An entropy bound for a polygonal well

A particle in the plane has H = −∇² + N (ħ²/2m = 1), where N = max[2y − 3x, −x − 3y, −3y, 2x − 2y, 4x, 2y − 2x]. Enclose its lowest energy E₀.

Bounds are rounded outwards (lower ones down, upper ones up). Percentage gaps come from the rounded numbers as printed.

Cut the polygon N ≤ 1 into triangles from the origin. The polygon's sides are
  2y − 3x = 1 from (0, 1/2) to (−5/11, −2/11): area 5/44, |∇N|² = 13
  −x − 3y = 1 from (−5/11, −2/11) to (0, −1/3): area 5/66, |∇N|² = 10
  −3y = 1 from (0, −1/3) to (1/6, −1/3): area 1/36, |∇N|² = 9
  2x − 2y = 1 from (1/6, −1/3) to (1/4, −1/4): area 1/48, |∇N|² = 8
  4x = 1 from (1/4, −1/4) to (1/4, 3/4): area 1/8, |∇N|² = 16
  2y − 2x = 1 from (1/4, 3/4) to (0, 1/2): area 1/16, |∇N|² = 8
So its area is A = 5/44 + 5/66 + 1/36 + 1/48 + 1/8 + 1/16 = 337/792, and |∇N|² has the mean μ = (65/44 + 25/33 + 1/4 + 1/6 + 2 + 1/2)/(337/792) = 4080/337.

The logarithmic Sobolev inequality and Gibbs's principle give βE₀ ≥ 2 + ln(πβ/Z) for every β > 0, where Z = ∫exp(−βN) = 2A/β². The best β makes the right side 3. The logarithmic Sobolev bound is E₀ ≥ 3(π/(2eA))^(1/3) = 3(396π/(337e))^(1/3) > 3.32.

The state exp(−aN²/2) has the energy μa + √(π/(4a)). The best width of the trial state gives E₀ ≤ 3(πμ/16)^(1/3) = 3(255π/337)^(1/3) < 4.01.

So 3.32 ≤ E₀ ≤ 4.01, a gap of 17% of the upper bound. A grid gives about 3.53 (uncertified).